Weighted clusters for the spin-1/2 Heisenberg model on a 1/5-depleted face-centred cubic lattice, J = (0.8, −0.4, 0.2, 1)

Spins 1/2 sit on an infinite face-centred cubic lattice with 1/5 of its sites removed. Its 3D cell has four sites (A1 to A4), and A2(0,−1,0) is A2 shifted by (0,−1,0) cells. Each cell's 18 bonds form four symmetry classes:
class 1, J₁ = 0.8: A1–A4, A2–A3 (making dimers)
class 2, J₂ = −0.4: A1–A2(0,−1,0), A1–A3(0,0,−1), A2–A4(−1,0,−1), A3–A4(−1,−1,0) (making squares)
class 3, J₃ = 0.2: A1–A2, A1–A2(1,0,0), A1–A3, A1–A3(1,0,0), A2–A4, A2–A4(−1,0,0), A3–A4, A3–A4(−1,0,0) (making one-dimensional strands)
class 4, J₄ = 1: A1–A4(0,0,−1), A1–A4(−1,0,−1), A2–A3(0,1,0), A2–A3(1,1,0) (making chains)
H = Σ J Sᵢ·Sⱼ counts each bond once, with ħ = 1. Bound the ground-state energy per site, e.

Bounds are rounded outwards (lower ones down, upper ones up). Unless stated otherwise, gaps and percentages come from the printed numbers.

Let c₁, c₂, c₃, c₄ be the means of ⟨S·S⟩ over each class. Then e = 0.4 c₁ − 0.4 c₂ + 0.4 c₃ + c₄. Adding angular momenta shows −c₂ ≥ −1/4 on a bond, c₁ + 2c₄ ≥ −5/4 on a three-arm star (A1, A4, A4(0,0,−1), A4(−1,0,−1)), 2c₃ + 2c₄ ≥ −3/2 on a four-arm star (A1, A2, A3, A4(0,0,−1), A4(−1,0,−1)) and c₁ + c₃ + 2c₄ ≥ −3/2 on a four-arm star (A1, A2, A4, A4(0,0,−1), A4(−1,0,−1)). Multiplying by 0.4, 0.2, 0.1 and 0.2 and summing gives e ≥ −0.8000.

Any state bounds e from above. These repeat a unit along the given cell vectors, perhaps with commuting or disjoint gates on top, so that interval arithmetic can evaluate them on the infinite lattice.
optimized unit | repeated by | e ≤
16 unentangled spins | (1,2,0) (1,0,2) (1,0,0) | −0.3692
16 spins with 72 commuting gates exp(−iθSᶻSᶻ), one a bond, in local axes | (1,2,0) (1,0,2) (1,0,0) | −0.4984
two 12-site clusters | (2,2,0) (1,−1,1) (0,1,1) | −0.4720
two 10-site clusters joined by five 4-site gates | (2,1,0) (1,−1,1) (0,1,1) | −0.5048

For Anderson's cluster bound, spread one cell's total couplings, 1.6 for c₁, −1.6 for c₂, 1.6 for c₃ and 4 for c₄, over the matching terms in a cluster, to make an operator W. Averaged over its symmetry copies, ⟨W⟩ = 4e in the ground state, so e ≥ λ/4 for its lowest eigenvalue λ. The weights can be tuned, and other terms added with weights that cancel over equivalent places, since neither changes that average. These are six of 50 clusters tried with tuned weights, each the best trade-off of bound and simplicity in its size range, except III, picked as a weaker contrast:
I, A1 with five of its nine neighbours: A1, A4, A2, A2(1,0,0), A4(0,0,−1), A4(−1,0,−1)
II, A1 with seven of its nine neighbours: A1, A4, A2, A2(1,0,0), A3, A3(1,0,0), A4(0,0,−1), A4(−1,0,−1)
III, a tetrahedron with four of its 16 neighbours: A1, A2, A3, A4, A1(0,0,1), A2(0,−1,0), A3(1,1,0), A4(−1,0,−1)
IV, A1 with eight of its nine neighbours and two further sites: A1, A3(0,0,−1), A4, A2, A2(1,0,0), A3, A3(1,0,0), A4(0,0,−1), A4(−1,0,−1), A1(1,0,0), A1(−1,0,0)
V, a class-1 bond with eleven of its twelve neighbours: A1, A4, A2(0,−1,0), A3, A3(1,0,0), A3(1,1,0), A2, A2(1,0,0), A2(1,0,1), A1(0,0,1), A1(1,0,1), A4(0,0,−1), A4(−1,0,−1)
VI, a class-1 bond with ten of its twelve neighbours and four further sites: A1, A4, A2(0,−1,0), A3(1,1,0), A2, A3, A2(1,0,0), A3(1,0,0), A1(0,0,1), A4(0,0,−1), A1(1,0,1), A4(−1,0,−1), A1(1,0,0), A1(−1,0,0), A4(1,0,0), A4(−1,0,0)

The table has certified lower bounds on e, with the number of free weights in brackets. The gap is from a row's best bound to the best trial state's energy, relative to that energy's magnitude, 0.5048.
cluster | sites | bonds by class | equal weights | tuned weights | added pair terms | added four-site terms | gap | seconds
I | 6 | 1+2+4+2 | −0.6602 | −0.6570 (1) | −0.6570 (2) | none free | 30% | <0.1
II | 8 | 3+2+8+2 | −0.7546 | −0.6305 (4) | −0.6264 (6) | −0.6209 (15) | 23% | 0.2
III | 8 | 2+4+4+4 | −0.8161 | none free | none free | none free | 62% | <0.1
IV | 11 | 3+3+14+4 | −0.7864 | −0.6118 (9) | −0.6032 (15) | −0.5992 (76) | 19% | 4
V | 13 | 3+7+10+8 | −0.6924 | −0.6070 (12) | −0.6003 (27) | not run | 19% | 4
VI | 16 | 5+6+16+12 | −0.6496 | −0.5933 (8) | −0.5788 (19) | not run | 15% | 23
On VI, tuned weights close 39% of the gap from −0.6496 and added pair terms 10%. The 6 sites of I beat the 8 of III by 0.1591.

Number the sites of VI from 1 to 16. Each row's terms share its weight evenly.
for | terms | equal weight | mean in a ground state of that W | tuned weight
c₁ | 1–2 | 0.32 | −0.332 | 1.42
c₁ | 5–6, 7–8 | 0.64 | −0.403 | 0.16
c₁ | 13–15, 14–16 | 0.64 | −0.404 | 0.02
c₂ | 1–3, 2–4 | −8/15 | 0.038 | −0.37
c₂ | 5–12, 6–9, 7–10, 8–11 | −16/15 | 0.134 | −1.23
c₃ | 1–5, 1–7, 2–6, 2–8 | 0.4 | −0.102 | 0.62
c₃ | 1–6, 1–8, 2–5, 2–7 | 0.4 | 0.047 | 1.18
c₃ | 5–14, 6–16, 7–13, 8–15 | 0.4 | −0.143 | −0.19
c₃ | 5–16, 6–14, 7–15, 8–13 | 0.4 | 0.097 | −0.01
c₄ | 1–10, 1–12, 2–9, 2–11 | 4/3 | −0.373 | 3.22
c₄ | 3–6, 3–8, 4–5, 4–7 | 4/3 | −0.457 | 0.17
c₄ | 9–16, 10–13, 11–15, 12–14 | 4/3 | −0.499 | 0.61
Equal weights let c₄ be −0.499 on 9–16 but −0.373 on the equivalent 1–10. Tuning gives these two terms the weights 0.15 and 0.81, and both means become −0.402 in a mixture of the tuned W's lowest states. For total Sᶻ = 0, 1, 2, 3, 4, W's lowest levels are −2.3731, −2.3726, −2.3455, −2.2856, −2.2194, and no other sector goes below the least of them. With these rounded weights, interval Cholesky factorization proves W ≥ −2.3732, so e ≥ −0.5933.

That optimum still tells apart operators that the lattice makes equivalent. Added terms equalize the sets (a), (b) and (c) in turn, each the best of up to four tried, using five of the eleven further free weights.
set | added terms | mean just before its turn | weight
(a) | S·S on 3–9, 3–11, 4–10, 4–12 | −0.022 | 0.401
(a) | S·S on 3–10, 3–12, 4–9, 4–11 | −0.106 | −0.401
(b) | S·S on 1–13, 1–14, 2–15, 2–16 | 0.191 | −1.093
(b) | S·S on 5–7, 6–8 | 0.178 | 0.09
(b) | S·S on 9–11, 10–12 | 0.231 | 1.003
(c) | S·S on 1–9, 1–11, 2–10, 2–12 | 0.138 | 0.236
(c) | S·S on 3–5, 3–7, 4–6, 4–8 | 0.030 | −0.295
(c) | S·S on 9–14, 10–15, 11–13, 12–16 | 0.139 | 0.059
The twelve earlier weights are now 1.573, 0.018, 0.009, −1.48, −0.12, 0.97, 0.731, −0.096, −0.005, 3.725, 0.06, 0.215. With this rounding, W ≥ −2.3192, so e ≥ −0.5798, a gain of 0.0135. With unrounded weights, the three steps bring 24%, 49% and 27% of the gain. The table's −0.5788 comes from a separate certificate, with all 19 free weights tuned to seven decimals.

The best lower bound is the table's entry for VI with added pair terms, whose certificate isn't printed. So −0.5788 ≤ e ≤ −0.5048, which is 0.1356 to 0.2096 below the unentangled state's −0.3692. Diagonalizing 20 sites with periods (2,1,0) (1,−1,1) (0,1,1) gives an uncertified −0.5616.
uncertified mean | optimum of cluster VI | best trial state | difference × coefficient in e
c₁ | −0.2796 | −0.2966 | −0.0068
c₂ | 0.0980 | 0.0027 | 0.0381
c₃ | −0.0470 | −0.0011 | 0.0184
c₄ | −0.4089 | −0.3847 | 0.0242
The last column adds up to 0.0739, which differs from cluster VI's gap of 0.0740 owing to rounding.

Retuning cluster V, without added terms, at other values of J₂ gives these bounds, beside its uncertified means:
J₂ | e ≥ | c₁ | c₂ | c₃ | c₄
−1 | −0.6796 | −0.09 | 0.16 | −0.14 | −0.43
−0.8 | −0.6498 | −0.18 | 0.14 | −0.09 | −0.43
−0.6 | −0.6256 | −0.25 | 0.11 | −0.06 | −0.44
−0.2 | −0.5945 | −0.33 | 0.04 | −0.02 | −0.45
0 | −0.5890 | −0.34 | 0.01 | −0.01 | −0.45
0.4 | −0.6026 | −0.36 | −0.09 | 0.001 | −0.42
Used as a trial state at another J₂, the original ground state has energy e + (c₂)(J₂ + 0.4), which can't be below that row's bound. Since e ≤ −0.5048, J₂ = 0.4 gives c₂ ≥ (−0.6026 + 0.5048)/0.8 ≥ −0.123.